Sturmian bounds for HeH₉¹⁰⁺ as an octagonal umbrella

Nucleus 1 (charge 2) is at (0,0,0); nuclei 2–9 (charge 1) are at height z = −0.48, 1.56 from the z axis, at azimuths 0°, 45°, …, 315°; nucleus 10 (charge 1) is at (0,0,0.72). They are held fixed. An electron in ℝ³, at distances r₁, …, r₁₀ from them, has H = −½Δ − 2/r₁ − 1/r₂ − … − 1/r₁₀ in atomic units. We enclose its ground energy E.

Bounds are rounded outwards (lower ones down, upper ones up), and the ratios Mv/v up for E's lower bound and down for its upper one. Gaps and percentages of −E come from the printed bounds.

The point group C₈v makes the sites within {2–9} equivalent. The table gives the distances Rᵢⱼ, the potential of the other charges Zⱼ, and ⟨H⟩ (rounded up) in each nucleus's own 1s orbital. Distances, overlaps and matrices are shown rounded, but used unrounded.
site | to 1 | to 2–9 | to 10 | Σ Zⱼ/Rᵢⱼ | 1s energy
1 | – | 1.63 (×8) | 0.72 | 6.29 | −8.06
2 | 1.63 | 1.19 (×2), 2.21 (×2), 2.88 (×2), 3.12 | 1.97 | 5.33 | −5.29
10 | 0.72 | 1.97 (×8) | – | 6.84 | −5.97
Site 1 gives E ≤ −8.06, and merging all 11 units of charge gives E ≥ −60.5.

In the inner product of −½Δ + k²/2, k/rᵢ = Σₙ Pᵢₙ/n, where Pᵢₙ projects on the n² Sturmians of shell n about site i (hydrogen orbitals, all with exponent k). So H ≥ −k²/2 exactly when K = Σ ZᵢPᵢₙ/n is at most k (Birman–Schwinger). Past shell N, replacing 1/n by 1/(N+1) raises K and gives a lower bound on E, while replacing it by 0 gives an upper bound. As Σₙ Pᵢₙ = 1, either leaves a finite matrix.

For N = 1, K ≤ 5.5 + ½Σ ZᵢPᵢ₁, and that sum's nonzero eigenvalues are those of Mᵢⱼ = S(Rᵢⱼ)Zⱼ, with the overlap S(R) = (1+kR)e^(−kR). For a positive v, the top one lies between the least and greatest (Mv)ᵢ/vᵢ (Collatz–Wielandt). At k = 6.6, S(0.72) = 0.050, S(1.19) = 0.0034 and the rest are under 0.0005. Here are M, with its columns summed over equivalent sites, and a v:
M | 1 | 2–9 | 10 | v | Mv/v
1 | 2 | 0.002 | 0.050 | 1 | 2.052
2 | <0.001 | 1.007 | <0.001 | 1 | 1.008
10 | 0.099 | <0.001 | 1 | 1 | 1.100
So K ≤ 5.5 + 2.052/2 ≤ 6.6, and E ≥ −21.78.
For the upper bound, K ≥ Σ ZᵢPᵢ₁. At k = 2.45, S(0.72) = 0.474, S(1.19) = 0.211, S(1.63) = 0.092, S(1.97) = 0.047, S(2.21) = 0.029, S(2.88) = 0.0069 and S(3.12) = 0.0041. Here are M, with its columns summed over equivalent sites, and a v:
M | 1 | 2–9 | 10 | v | Mv/v
1 | 2 | 0.733 | 0.474 | 9 | 2.478
2 | 0.183 | 1.497 | 0.047 | 2 | 2.462
10 | 0.947 | 0.375 | 1 | 6 | 2.545
So K reaches 2.462 ≥ 2.45, and E ≤ −3.00125.

More shells, with k tuned, give these bounds in interval arithmetic. Only functions invariant under C₈v are needed, as the ground state is positive.
N | functions | tail 11/(N+1) | lower | upper | gap/(−E) | time
1 | 3 | 11/2 | −21.2 | −3.0 | 223% | 70 ms
2 | 10 | 11/3 | −12.8 | −4.3 | 104% | 50 ms
3 | 22 | 11/4 | −9.73 | −5.74 | 49% | 40 ms
4 | 40 | 11/5 | −8.64 | −6.89 | 21% | 40 ms
6 | 98 | 11/7 | −8.26 | −7.98 | 3.4% | 70 ms
8 | 192 | 11/9 | −8.20 | −8.09 | 1.3% | 0.1 s
12 | 540 | 11/13 | −8.170 | −8.138 | 0.39% | 0.8 s
16 | 1160 | 11/17 | −8.164 | −8.148 | 0.20% | 4.2 s
19 | 1854 | 11/20 | −8.1611 | −8.1516 | 0.12% | 11 s
From N = 12 to 19 the gap falls like N^−2.6. The upper bound passes site 1's −8.06 by N = 8. An uncertified Ritz calculation in 475 Gaussians gives −8.1572.

A cut only misprices the weight beyond it. Here, uncertified, are the N = 19 trial state's weights ⟨Pᵢₙ⟩ in percent, the Gaussians' ⟨1/rᵢ⟩ = −∂E/∂Zᵢ, and the same derivative of the N = 2 lower bound.
site | n=1 | 2 | 3 | 4 | 5 | 6 | 7 | n>7 | ⟨1/rᵢ⟩ | at N=2
1 | 67.1 | 27.6 | 4.3 | 0.8 | 0.1 | <0.1 | <0.1 | 0.1 | 2.16 | 4.79
2 | 0.5 | 3.5 | 14.1 | 29.9 | 30.0 | 12.0 | 3.5 | 6.5 | 0.614 | 1.62
10 | 17.0 | 40.5 | 33.2 | 6.5 | 0.7 | 0.7 | 0.4 | 1.0 | 1.31 | 1.95
So ⟨−½Δ⟩ ≈ −8.157 + 2×2.16 + 8×0.614 + 1.31 ≈ 2.4. Cutting only some sites from 12 shells to 2 drops the lower bound from −8.170 to −12.41 for {2–9} (52% of −E), −8.204 for {10} (0.42%) and −8.177 for {1} (0.086%).

Changing the charge of {2–9}, at N = 12:
charge | E
0.25 | [−4.532, −4.516]
0.5 | [−5.734, −5.710]
0.75 | [−6.947, −6.918]
1 | [−8.170, −8.138]
1.25 | [−9.405, −9.370]
1.5 | [−10.652, −10.614]
E is concave in it, with slope −8⟨1/r₂⟩. So the chords from 1 to 0.25 and 1.5 prove 0.60 ≤ ⟨1/r₂⟩ ≤ 0.629.